Is there a gap in a weighted Fredkin chain?

Each site of an infinite chain has the states |u⟩, |d⟩, and H = Σhᵢ, where hᵢ acts on 3 consecutive sites as P₁ + 2P₂ + P₃, with orthogonal projectors on
P₁: |udu⟩ − 2|uud⟩
P₂: 2|dud⟩ − |udd⟩
P₃: |uuu⟩
Bound Δ, the infimum of the positive spectrum over all finite defects and domain walls between zero-energy states.

All bounds are rounded outwards (lower ones down, upper ones up). The percentage width comes from the printed bounds, as does the percentage after “at least”, which is rounded down.

The moves conserve the count N(d). Up to period 3, the repeating pattern on which no term acts is d.

Upper bounds. H maps a finite defect in such patterns only to other shapes and positions of it, and any positive level among these is at least Δ (z is the Bloch phase per step, tried at ±1). A search of hundreds of defects for low levels gave this example:
- …ddd u ddd… only hops, in steps of 1. On it 5H = 10 − 4z − 4z⁻¹. At z = 1 this is 2/5.

On 4 sites, h₁+h₂ splits the strings on which it acts into connected classes:
uuuu: 2
uuud uudu uduu: [[9,−2,0], [−2,5,−2], [0,−2,1]]/5, characteristic polynomial (x − 1)(25x² − 50x + 1), eigenvalues (5 − 2√6)/5, 1, (5 + 2√6)/5
uudd udud: [[6,−6], [−6,9]]/5, characteristic polynomial 25x² − 75x + 18, eigenvalues (15 − 3√17)/10, (15 + 3√17)/10
uddu duud dudu: [[2,0,−4], [0,4,−2], [−4,−2,9]]/5, characteristic polynomial x(25x² − 75x + 42), eigenvalues 0, (15 − √57)/10, (15 + √57)/10
uddd dudd ddud: [[2,−4,0], [−4,10,−4], [0,−4,8]]/5, eigenvalues 0, 6/5, 14/5
duuu: 1

On 5 sites, h₁+h₂+h₃ has these classes:
uuuuu: 3
uuuud uuudu uuduu uduuu: [[14,−2,0,0], [−2,10,−2,0], [0,−2,5,−2], [0,0,−2,6]]/5, characteristic polynomial (x − 2)(25x³ − 125x² + 172x − 64), eigenvalues 0.608, 1.41, 2, 2.98
uuudd uudud uuddu uduud ududu: [[11,−6,0,0,0], [−6,13,0,−2,0], [0,0,6,0,−6], [0,−2,0,5,−2], [0,0,−6,−2,10]]/5, eigenvalues 0.246, 0.833, 1.35, 2.92, …
uuddd ududd uddud duudd dudud: [[6,−6,0,0,0], [−6,11,−4,0,0], [0,−4,10,0,−4], [0,0,0,6,−6], [0,0,−4,−6,17]]/5, eigenvalues 0.238, 0.618, 1.68, 3.23, …
udduu duuud duudu duduu: [[2,0,0,−4], [0,9,−2,0], [0,−2,5,−2], [−4,0,−2,9]]/5, characteristic polynomial 125x⁴ − 625x³ + 965x² − 435x + 2, eigenvalues 0.00465, 0.783, 1.91, 2.30
udddu duddu dduud ddudu: [[2,−4,0,0], [−4,10,0,−4], [0,0,4,−2], [0,−4,−2,9]]/5, characteristic polynomial x(25x³ − 125x² + 176x − 68), eigenvalues 0, 0.640, 1.47, 2.89
udddd duddd ddudd dddud: [[2,−4,0,0], [−4,10,−4,0], [0,−4,10,−4], [0,0,−4,8]]/5, characteristic polynomial x(x − 2)(25x² − 100x + 68), eigenvalues 0, (10 − 4√2)/5, 2, (10 + 4√2)/5
duuuu: 2
dduuu: 1

A short certificate, checked exactly, is M = 0.19{h₁,h₂} + 0.52{h₂,h₃} + 0.29{h₃,h₄} + 0.42{h₁,h₃} + 0.58{h₂,h₄} + {h₁,h₄} + ΣᵢΣ_P aᵢ(P) g(P) Pᵢ ≥ 0, where h = Σg(P) P:
projector | g | a₁, a₂, a₃, a₄ | g − Σa
P₁ | 1 | 0.09, 0.22, 0.33, 0.17 | 0.19
P₂ | 2 | 0.2, 0.68, 0.75, 0.18 | 0.19
P₃ | 1 | 0.02, −0.05, 0.75, 0.09 | 0.19
The anticommutators have total weight 1 at each distance up to 3, as in H², and farther terms commute and have products ≥ 0. So the translates of M add up to at most H² − 0.19H, and Δ ≥ 0.19.

Lower bounds. Let εₘ be the least nonzero level of m consecutive terms with open ends. Terms more than 2 apart commute, so their products are ≥ 0, and ‖h‖ ≤ 2. Squaring the block and adding its translates, as Knabe did, then gives Δ ≥ (mεₘ − 2² × 2)/(m − 2), which no length below makes positive. More flexibly, a semidefinite program makes Σᵢⱼhᵢhⱼ/(m − |i − j|) − γΣhᵢ/m + Y⊗1 − 1⊗Y ≥ 0 on the block, where Y acts on the excited states of m − 1 terms, within each class of strings that they connect. Over all translates Y cancels and only distant products are missing, so H² ≥ γH and Δ ≥ γ.
m | largest matrix | εₘ ≥ | in the class of | unknowns in Y | γ | seconds
3 | 5 | 0.00464 | udduu | 17 | fails (≈ −0.057) | 0.03
4 | 9 | 0.00113 | uddduu | 65 | 0.399999 | 0.08
5 | 14 | 0.000281 | udddduu | – | not run | 0.02
6 | 28 | 0.00007 | uddddduu | – | not run | 0.03
7 | 48 | 0.00001 | udddddduu | – | not run | 0.04
8 | 90 | 0.000004 | uddddddduu | – | not run | 0.09
9 | 165 | 0.000001 | udddddddduu | – | not run | 0.2

What mattered at m = 4. Each version of that inequality is limited by a worst block state (uncertified), whose products at distance 0, 1, … add up to about the best γ, in units of its energy. With Y = 0 it has 1, 2, 50, 47% of its energy on successive terms, whereas Y forces equal shares.
version | % of its energy in the leading parts of h | products by distance | γ
Y = 0 | P₁: 60, P₃: 38, P₂: 2 | 1.025, −1.364, ≈0, ≈0 | none
no products beyond distance 2 | P₂: 51, P₁: 49 | 1.5123, −0.7928, −0.6584 | 0.0611
full | P₂: 100 | 2.000, −1.600, ≈0, ≈0 | 0.399999

So 0.399999 ≤ Δ ≤ 2/5, a width of under 0.001% of the upper bound. The level ε₉ ≤ 0.000002, with ≈0, ≈0, ≈0, ≈0, <1, <1, 2, 50, 48% of its energy on successive terms, lies at least 99% below Δ: the ends put it inside the bulk gap.